Three Coulomb attractions of strengths 1, 3 and 2 between masses 1, 2 and 2

In the 3D continuum (ħ = 1), three particles with masses 1, 2 and 2 have
H = p₁²/2 + p₂²/4 + p₃²/4 − 1/r₁₂ − 3/r₁₃ − 2/r₂₃.
E is the bottom of the spectrum at zero total momentum, with no exchange symmetry imposed.

Final and intermediate bounds are rounded outwards (lower ones down, upper ones up), with their coefficients rounded in the safe direction and the minima after the result to the nearest. Gaps come from the printed bounds.

1. Pairs. If the momentum k is conjugate to a separation r, then ak² − g/r is a hydrogen atom, so at least −g²/(4a). A sum of such terms is at least the sum of their minima. If each particle splits its kinetic energy equally among its pairs, they get a = 3/8, 3/8, 1/4, and E ≥ −(1/(3/8) + 9/(3/8) + 4/(1/4))/4 = −32/3 ≥ −10.667.

2. Pairs at zero total momentum. Each of these momenta is conjugate to its pair's separation, and is squared using p₁ + p₂ + p₃ = 0:
k₁₂ = 0.55p₁ − 0.45p₂, k₁₂² = 0.55p₁² + 0.45p₂² − 0.2475p₃²
k₁₃ = 0.7p₁ − 0.3p₃, k₁₃² = 0.7p₁² − 0.21p₂² + 0.3p₃²
k₂₃ = 0.7p₂ − 0.3p₃, k₂₃² = −0.21p₁² + 0.7p₂² + 0.3p₃²
The kinetic energy is at least 0.244k₁₂² + 0.64k₁₃² + 0.392k₂₃², term by term:
p₁²: 0.55·0.244 + 0.7·0.64 − 0.21·0.392 ≤ 1/2
p₂²: 0.45·0.244 − 0.21·0.64 + 0.7·0.392 ≤ 1/4
p₃²: −0.2475·0.244 + 0.3·0.64 + 0.3·0.392 ≤ 1/4
So E ≥ −(1/0.244 + 9/0.64 + 4/0.392)/4 ≥ −7.092.

3. Local energy. The positive ψ = exp(−2r₁₂/3 − 2r₁₃ − 2r₂₃) cancels every 1/r, and by Barta's inequality E is at least the least value of
Hψ/ψ = −1/3 − 3 − 2 − (4/3)·cos θ₁ − (2/3)·cos θ₂ − 2·cos θ₃,
where θᵢ is the triangle's angle at i. With unit vectors eᵢ along the opposite sides, taken round the triangle, Σ wᵢ cos θᵢ = w₁w₂w₃(Σ 1/wᵢ² − |Σ eᵢ/wᵢ|²)/2. Here that vector's length is at least 3/2 − 1/2 − 3/4 ≥ 0, so the cosine terms are largest on a line with particle 2 in the middle, where they give 2 + 4/3 − 2/3 = 8/3. So E ≥ −8.

4. A trial state. Any state's mean energy bounds E from above. Put r₁₂ = x + y, r₁₃ = x + z, r₂₃ = y + z, with volume r₁₂r₁₃r₂₃ dx dy dz. For the weight exp(−αx − βy − γz), let Π = αβγ. In units of 1/Π³, the overlap (the integral of 1) is 2(α + β + γ)(αβ + αγ + βγ) − 4Π, and the integral of 1/r₁₂ is 2α²β² + (α + β + γ)Π. By parts, ψ = e^(−F) has ⟨p²⟩ = ⟨∇²F⟩/2. Take ψ = exp(−3r₁₂/2 − 3r₁₃ − 7r₂₃/2).
ψ² has (α, β, γ) = (9, 10, 13), Π = 1170 and overlap 2·32·337 − 4·1170 = 16888. 1/r₁₂ gives 2·90² + 37440 = 53640, 1/r₁₃ gives 2·117² + 37440 = 64818 and 1/r₂₃ gives 2·130² + 37440 = 71240.
Then p₁² gives (3/2)·53640 + 3·64818 = 274914, p₂² gives (3/2)·53640 + (7/2)·71240 = 329800 and p₃² gives 3·64818 + (7/2)·71240 = 443794. The kinetic energy is (1/2)·274914 + (1/4)·329800 + (1/4)·443794 = 661711/2 and the net attraction is 53640 + 3·64818 + 2·71240 = 390574.
Multiplying the exponents by λ gives ⟨H⟩ ≤ 19.592λ² − 23.127λ. At λ ≈ 0.5902, E ≤ −23.127²/(4·19.592) ≤ −6.824.

Result: −7.092 ≤ E ≤ −6.824. Relative to the trial state's total binding, 6.824, the gaps are 56.3% (equal shares), 3.9% (tuned shares) and 17.2% (local energy). A large basis gives −6.840 (uncertified), 0.252 above the lower bound and 0.016 below the upper.

Since ⟨k²⟩ ≥ ⟨1/r⟩², step 2 also shows that the true ground state has Σ a(⟨1/r⟩ − g/(2a))² ≤ 7.092 − 6.824 = 0.268. Hence
⟨1/r₁₂⟩ lies within √(0.268/0.244) of 1/(2·0.244), so between 1.00 and 3.10; the trial state has 1.87.
⟨1/r₁₃⟩ lies within √(0.268/0.64) of 3/(2·0.64), so between 1.69 and 3.00; the trial state has 2.27.
⟨1/r₂₃⟩ lies within √(0.268/0.392) of 2/(2·0.392), so between 1.72 and 3.38; the trial state has 2.49.

Second case. Three particles with masses 1, 2 and 2 have
H = p₁²/2 + p₂²/4 + p₃²/4 − 1/r₁₂ − 3/r₁₃ − 4/r₂₃.

1. Pairs. If each particle splits its kinetic energy equally among its pairs, they get a = 3/8, 3/8, 1/4, and E ≥ −(1/(3/8) + 9/(3/8) + 16/(1/4))/4 = −68/3 ≥ −22.67.

2. Pairs at zero total momentum.
k₁₂ = 0.8p₁ − p₂/5, k₁₂² = 0.8p₁² + p₂²/5 − 0.16p₃²
k₁₃ = 5p₁/6 − p₃/6, k₁₃² = 5p₁²/6 − 5p₂²/36 + p₃²/6
k₂₃ = 0.6p₂ − 0.4p₃, k₂₃² = −0.24p₁² + 0.6p₂² + 0.4p₃²
The kinetic energy is at least 0.198k₁₂² + 0.547k₁₃² + 0.476k₂₃², term by term:
p₁²: 0.8·0.198 + (5/6)·0.547 − 0.24·0.476 ≤ 1/2
p₂²: 0.2·0.198 − (5/36)·0.547 + 0.6·0.476 ≤ 1/4
p₃²: −0.16·0.198 + (1/6)·0.547 + 0.4·0.476 ≤ 1/4
So E ≥ −(1/0.198 + 9/0.547 + 16/0.476)/4 ≥ −13.78.

3. Local energy. The positive ψ = exp(−2r₁₂/3 − 2r₁₃ − 4r₂₃) cancels every 1/r, and by Barta's inequality E is at least the least value of
Hψ/ψ = −1/3 − 3 − 8 − (4/3)·cos θ₁ − (4/3)·cos θ₂ − 4·cos θ₃,
where θᵢ is the triangle's angle at i. Dropping the square leaves (4·(4/3)/(4/3) + 4·(4/3)/(4/3) + (4/3)·(4/3)/4)/2 = 38/9. So E ≥ −15.56.

4. A trial state. Take ψ = exp(−r₁₂ − 3r₁₃/2 − 7r₂₃/2).
ψ² has (α, β, γ) = (5, 9, 10), Π = 450 and overlap 2·24·185 − 4·450 = 7080. 1/r₁₂ gives 2·45² + 10800 = 14850, 1/r₁₃ gives 2·50² + 10800 = 15800 and 1/r₂₃ gives 2·90² + 10800 = 27000.
Then p₁² gives 14850 + (3/2)·15800 = 38550, p₂² gives 14850 + (7/2)·27000 = 109350 and p₃² gives (3/2)·15800 + (7/2)·27000 = 118200. The kinetic energy is (1/2)·38550 + (1/4)·109350 + (1/4)·118200 = 152325/2 and the net attraction is 14850 + 3·15800 + 4·27000 = 170250.
Multiplying the exponents by λ gives ⟨H⟩ ≤ 10.758λ² − 24.046λ. At λ ≈ 1.118, E ≤ −24.046²/(4·10.758) ≤ −13.43.

Result: −13.78 ≤ E ≤ −13.43. Relative to the trial state's total binding, 13.43, the gaps are 68.8% (equal shares), 2.6% (tuned shares) and 15.9% (local energy). A large basis gives −13.47 (uncertified).

In the trial state at λ = 1.118, ⟨p₁²⟩ ≈ 6.8057, ⟨p₂²⟩ ≈ 19.305 and ⟨p₃²⟩ ≈ 20.867. The pair terms of step 2 then average:
12: 0.198·5.9668 − 2.3450 ≈ −1.16, against the minimum −1.26
13: 0.547·6.4680 − 3·2.4950 ≈ −3.95, against the minimum −4.11
23: 0.476·18.296 − 4·4.2636 ≈ −8.35, against the minimum −8.40

Third case. Three particles with masses 1, 2 and 2 have
H = p₁²/2 + p₂²/4 + p₃²/4 − 1/r₁₂ − 4/r₁₃ − 1/r₂₃.

1. Pairs. If each particle splits its kinetic energy equally among its pairs, they get a = 3/8, 3/8, 1/4, and E ≥ −(1/(3/8) + 16/(3/8) + 1/(1/4))/4 = −37/3 ≥ −12.334.

2. Pairs at zero total momentum.
k₁₂ = p₁/4 − 3p₂/4, k₁₂² = p₁²/4 + 3p₂²/4 − 3p₃²/16
k₁₃ = 0.65p₁ − 0.35p₃, k₁₃² = 0.65p₁² − 0.2275p₂² + 0.35p₃²
k₂₃ = 0.8p₂ − p₃/5, k₂₃² = −0.16p₁² + 0.8p₂² + p₃²/5
The kinetic energy is at least 0.283k₁₂² + 0.722k₁₃² + 0.251k₂₃², term by term:
p₁²: (1/4)·0.283 + 0.65·0.722 − 0.16·0.251 ≤ 1/2
p₂²: (3/4)·0.283 − 0.2275·0.722 + 0.8·0.251 ≤ 1/4
p₃²: −(3/16)·0.283 + 0.35·0.722 + 0.2·0.251 ≤ 1/4
So E ≥ −(1/0.283 + 16/0.722 + 1/0.251)/4 ≥ −7.420.

3. Local energy. The positive ψ = exp(−2r₁₂/3 − 8r₁₃/3 − r₂₃) cancels every 1/r, and by Barta's inequality E is at least the least value of
Hψ/ψ = −1/3 − 16/3 − 1/2 − (16/9)·cos θ₁ − (1/3)·cos θ₂ − (4/3)·cos θ₃,
where θᵢ is the triangle's angle at i. With unit vectors eᵢ along the opposite sides, taken round the triangle, Σ wᵢ cos θᵢ = w₁w₂w₃(Σ 1/wᵢ² − |Σ eᵢ/wᵢ|²)/2. Here that vector's length is at least 3 − 9/16 − 3/4 ≥ 0, so the cosine terms are largest on a line with particle 2 in the middle, where they give 16/9 + 4/3 − 1/3 = 25/9. So E ≥ −8.945.

4. A trial state. Take ψ = exp(−r₁₂ − 3r₁₃ − 3r₂₃/2).
ψ² has (α, β, γ) = (8, 5, 9), Π = 360 and overlap 2·22·157 − 4·360 = 5468. 1/r₁₂ gives 2·40² + 7920 = 11120, 1/r₁₃ gives 2·72² + 7920 = 18288 and 1/r₂₃ gives 2·45² + 7920 = 11970.
Then p₁² gives 11120 + 3·18288 = 65984, p₂² gives 11120 + (3/2)·11970 = 29075 and p₃² gives 3·18288 + (3/2)·11970 = 72819. The kinetic energy is (1/2)·65984 + (1/4)·29075 + (1/4)·72819 = 116931/2 and the net attraction is 11120 + 4·18288 + 11970 = 96242.
Multiplying the exponents by λ gives ⟨H⟩ ≤ 10.693λ² − 17.600λ. At λ ≈ 0.8230, E ≤ −17.600²/(4·10.693) ≤ −7.242.

Result: −7.420 ≤ E ≤ −7.242. Relative to the trial state's total binding, 7.242, the gaps are 70.3% (equal shares), 2.5% (tuned shares) and 23.5% (local energy). A large basis gives −7.260 (uncertified).

In the trial state at λ = 0.8230, ⟨p₁²⟩ ≈ 8.1735, ⟨p₂²⟩ ≈ 3.6016 and ⟨p₃²⟩ ≈ 9.0202. The pair terms of step 2 then average:
12: 0.283·3.0533 − 1.6737 ≈ −0.810, against the minimum −0.883
13: 0.722·7.6505 − 4·2.7526 ≈ −5.487, against the minimum −5.540
23: 0.251·3.3776 − 1.8016 ≈ −0.954, against the minimum −0.996